Proving the ground-state spin of a square antiprism as a site energy varies

The eight sites have one orbital each, and the 16 bonds are 1–2–…–8, 1–3, 1–7, 1–8, 2–4, 2–8, 3–5, 4–6, 5–7 and 6–8. The Hamiltonian is H = −t Σ hᵢⱼ + U Σ nᵢ↑nᵢ↓ + V Σ (nᵢ − 1)(nⱼ − 1), where hᵢⱼ = Σσ (c†ᵢσ cⱼσ + h.c.) hops along a bond. Here t = 1, U = 8 and V = 3 on the bonds, so energies are in units of t.

Let H(λ) be this Hamiltonian with the energy of sites 1, 2, 3 and 4 lowered by λ. E(S) is the finite model's lowest energy with 10 electrons and total spin S. Which spin is lowest at each point of 0 ≤ λ ≤ 5?

Lower bounds are rounded down, intervals where the spin is proved are rounded inwards, and those that contain a crossing outwards. Percentages come from the printed intervals.

Values on a grid prove nothing in between, but each E is a minimum of functions linear in λ, and so is concave. It therefore lies above the chord through any two lower bounds, between their points, and below the straight line ⟨H(λ)⟩ of any one trial state, whose slope is that state's occupation of the shifted sites, with a minus sign. The lower bounds below come from verified Cholesky factorizations (the numbers of multiplets are 1176 for S = 0 and 1512 for S = 1; 11 s in all), and the lines from the lowest state at each point, rounded upwards.

λ | E(0) ≥ | line above E(0) | E(1) ≥ | line above E(1) | other spins ≥
0 | 9.0901 | 9.0902 − 4.9999λ | 9.1084 | 9.1085 − 4.9999λ | 9.9060
0.5 | 6.5688 | 9.1118 − 5.0857λ | 6.5762 | 9.14 − 5.1272λ | 7.3776
0.7 | 5.5481 | 9.1334 − 5.1216λ | 5.5460 | 9.1686 − 5.175λ | 6.3503
1 | 4.0032 | 9.1821 − 5.1787λ | 3.9831 | 9.2267 − 5.2434λ | 4.7923
2 | −1.2919 | 9.5724 − 5.432λ | −1.3680 | 9.5435 − 5.4556λ | −0.5459
3 | −6.8689 | 10.2373 − 5.702λ | −6.9208 | 10.0136 − 5.6447λ | −6.0852
3.5 | −9.7445 | 10.5457 − 5.7971λ | −9.7639 | 10.2777 − 5.7261λ | −8.9156
3.8 | −11.4913 | 10.7292 − 5.8474λ | −11.4886 | 10.4403 − 5.7707λ | −10.6292
4 | −12.6640 | 10.8533 − 5.8792λ | −12.6455 | 10.5502 − 5.7988λ | −11.7773
5 | −18.6198 | 11.5421 − 6.0323λ | −18.5103 | 11.1334 − 5.9287λ | −17.5982

The lines above E(0) from λ = 4 and 5 meet at λ ≈ 4.49902, at a height of −15.5973. The nearest rival chord, under E(1), is at −15.5722 there and clears both ends too, so S = 0 on that whole interval. Between λ = 3.8 and 3.5, the chord under E(1) minus the line 10.7292 − 5.8474λ above E(0) goes from 0.00232 to −0.0272, which gives S = 0 from 3.8 down to 3.78. Between λ = 2 and 1, the chord under E(0) minus the line 9.5435 − 5.4556λ above E(1) goes from 0.0758 to −0.0847, which gives S = 1 from 2 down to 1.53. The points were chosen one at a time, each near the middle of a long stretch that was still open. Using every interval's chords and the lines from its two ends, they decide this much:

point added | proved | share of the range left open
0 and 5 | S = 0 on (0, 0.03) and (4.79, 5) | 95%
2 | S = 0 on (0, 0.07) and (4.66, 5); S = 1 on (1.72, 2.23) | 82%
4 | S = 0 on (0, 0.07) and (3.93, 5); S = 1 on (1.72, 2.32) | 65%
1 | S = 0 on (0, 0.14) and (3.93, 5); S = 1 on (0.88, 1.38) and (1.53, 2.32) | 50%
3 | S = 0 on (0, 0.14) and (3.89, 5); S = 1 on (0.88, 1.38) and (1.53, 3.34) | 29%
0.5 | S = 0 on (0, 0.57) and (3.89, 5); S = 1 on (0.83, 1.38) and (1.53, 3.34) | 19%
3.5 | S = 0 on (0, 0.57) and (3.85, 5); S = 1 on (0.83, 1.38) and (1.53, 3.66) | 12%
0.7 | S = 0 on (0, 0.62) and (3.85, 5); S = 1 on (0.68, 1.38) and (1.53, 3.66) | 8.0%
3.8 | S = 0 on (0, 0.62) and (3.78, 5); S = 1 on (0.68, 1.38) and (1.53, 3.74) | 5.0%

The singlet and the triplet cross somewhere in 0.62 ≤ λ ≤ 0.68. At λ = 0.7 their lines' slopes are −5.1216 and −5.175, so raising λ favours the triplet. The triplet and the singlet cross somewhere in 3.74 ≤ λ ≤ 3.78. At λ = 3.8 their lines' slopes are −5.7707 and −5.8474, so raising λ favours the singlet.